The occupation of π₅ in thiophenolate from density matrices under an energy cap

Thiophenolate, C₆H₅S⁻, is the planar ring C(S)–CH–CH–CH–CH–CH, numbered 1 to 6 in that order, with S7 on C1. The ring atoms lie on a circle in the yz plane, with z pointing from its centre to C1 and numbers increasing from +z towards +y, and outside bonds are radial. Its bonds, and their symmetric copies, are C1–C2 = 1.43, C2–C3 = 1.39, C3–C4 = 1.40, C1–S7 = 1.74 and C–H = 1.09 Å. Ĥ is the Coulomb Hamiltonian of 8 π electrons (50 more are frozen) in 7 orbitals: π₁² π₂² π₃² π₄² of Hartree–Fock (RHF) in cc-pVDZ, and the 3 virtual π combinations closest to the STO-3G space. Its rounded integrals define a finite-basis problem, not the continuum one. Energies are in mEh, with totals counted from E(RHF) = −627.683 Eh. The Fock levels are π₁ −343, π₂ −203 (28% on C1), π₃ −184 (26% each on C3 and C5), π₄ −71 (63% on S7), π₅ 402 (26% each on C2 and C6), π₆ 406 (36% on C1) and π₇ 623 (20% on C1). Percentages are uncertified weights of orbitals on atoms and, below, of vectors in excitations i → a of the RHF determinant (only the largest are listed).

ψ is the lowest of 260 ¹A₁ states (in C₂v), and A is the occupation of π₅, the number of electrons in that orbital. Operators are projected on these states. Enclose ⟨A⟩ in ψ by semidefinite programs over the 365 elements of the one- and two-electron density matrices, given the electron number N, the spin S and an upper bound U on the energy. Bounds are rounded outwards. Widths are taken from the printed bounds; other table entries, intermediate steps and diagnostics use unrounded values.

The one-electron matrix of A has the rounded eigenvalues 0 (×6), 1. Filling the unrounded ones from either end with 4 pairs gives A₋ = 0 ≤ A ≤ A₊ = 2. Every state has ⟨O†O⟩ ≥ 0 for O ~ aa (D), a†a† (Q) and a†a (G), and ⟨O†O + OO†⟩ ≥ 0 for aaa (T1) and a†aa (T2). For O ~ a†a that keep its spin and spatial symmetry, the eigenstate ψ also obeys 11 Brillouin equations ⟨[Ĥ, O]⟩ = 0 (B) and, being the lowest, stability, ⟨[O†, [Ĥ, O]]⟩ ≥ 0 (St). So ⟨A⟩ lies between the extremes of A over all density matrices that pass these tests and have ⟨Ĥ⟩ ≤ U; no gap is needed. With U = −61.75, from full CI, verified dual solutions give these intervals, whose widths are in units of 0.0715, the distance from RHF's 0 to the uncertified true 0.0715:
conditions | largest block | seconds | energy ≥ | ⟨A⟩ | width
D and occupations ≤ 2 | 18 | 0.38 | −1844 | [A₋, A₊] | 28
DQ | 18 | 0.67 | −260 | [0.00, 1.48] | 21
DQG | 29 | 1.3 | −73 | [0.01, 0.20] | 2.7
DQG + B | 29 | 1.3 | −73 | [0.01, 0.20] | 2.7
DQG + T1 + T2 | 185 | 27 | −62.12 | [0.058, 0.089] | 0.43
DQG + T1 + T2 + B | 185 | 29 | −62.12 | [0.058, 0.089] | 0.43

B removes under 3% of the DQG width. It cannot raise the energy bound, since the relaxed set is closed under orbital rotations. T1 and T2 take the distance from that bound to U from 11.25 to 0.37, for which a square-root law predicts a width of 0.19×√(0.37/11.25) ≈ 0.034; it is 0.031. Keeping occupations between 0 and 2, DQG + B gives [0.01, 0.24] without D, [0.01, 0.29] without Q and [0.00, 1.48] without G.

On states of this N and S, with the squares O†O sorted by O's spin, the DQG certificates read, with rounded multipliers, A − 0.01 ⪰ 0.00166(U − Ĥ) + squares, whose mean in ψ includes 37% from triplet G, 33% from singlet G and 12% from singlet D; and 0.20 − A ⪰ 0.00650(U − Ĥ) + squares, whose mean in ψ includes 33% from singlet G, 26% from triplet G and 20% from singlet Q. DQG's extreme one-electron density matrices (uncertified) differ most in:
element | of A | at the minimum | in ψ | at the maximum
π₅ | 1 | 0.019 | 0.072 | 0.197
π₃ | 0 | 1.978 | 1.933 | 1.841
π₄ | 0 | 1.977 | 1.970 | 1.938
π₆ | 0 | 0.059 | 0.066 | 0.090
The minimum has |⟨[Ĥ, O]⟩| = 4.4 for the rotation of π₃ into π₅, and a violated doublet T2 condition, led by a†(π₇) a(π₇) a(π₂). The maximum has |⟨[Ĥ, O]⟩| = 6.3 for the rotation of π₃ into π₅, and a violated doublet T2 condition, led by a†(π₆) a(π₆) a(π₄).

Looser caps give these intervals, beside the extremes over genuine states under the same cap:
cap U | all ¹A₁ states (uncertified) | DQG | DQG + B | DQG + B + St
none | – | [A₋, A₊] | [A₋, A₊] | [A₋, A₊]
0 (RHF) | [0.00, 0.41] | [A₋, 0.50] | [A₋, 0.50] | [A₋, 0.50]
−58.3 (CISD) | [0.033, 0.125] | [0.01, 0.22] | [0.01, 0.22] | [0.01, 0.22]
−61.75 (full CI) | [0.0688, 0.0742] | [0.01, 0.20] | [0.01, 0.20] | [0.01, 0.20]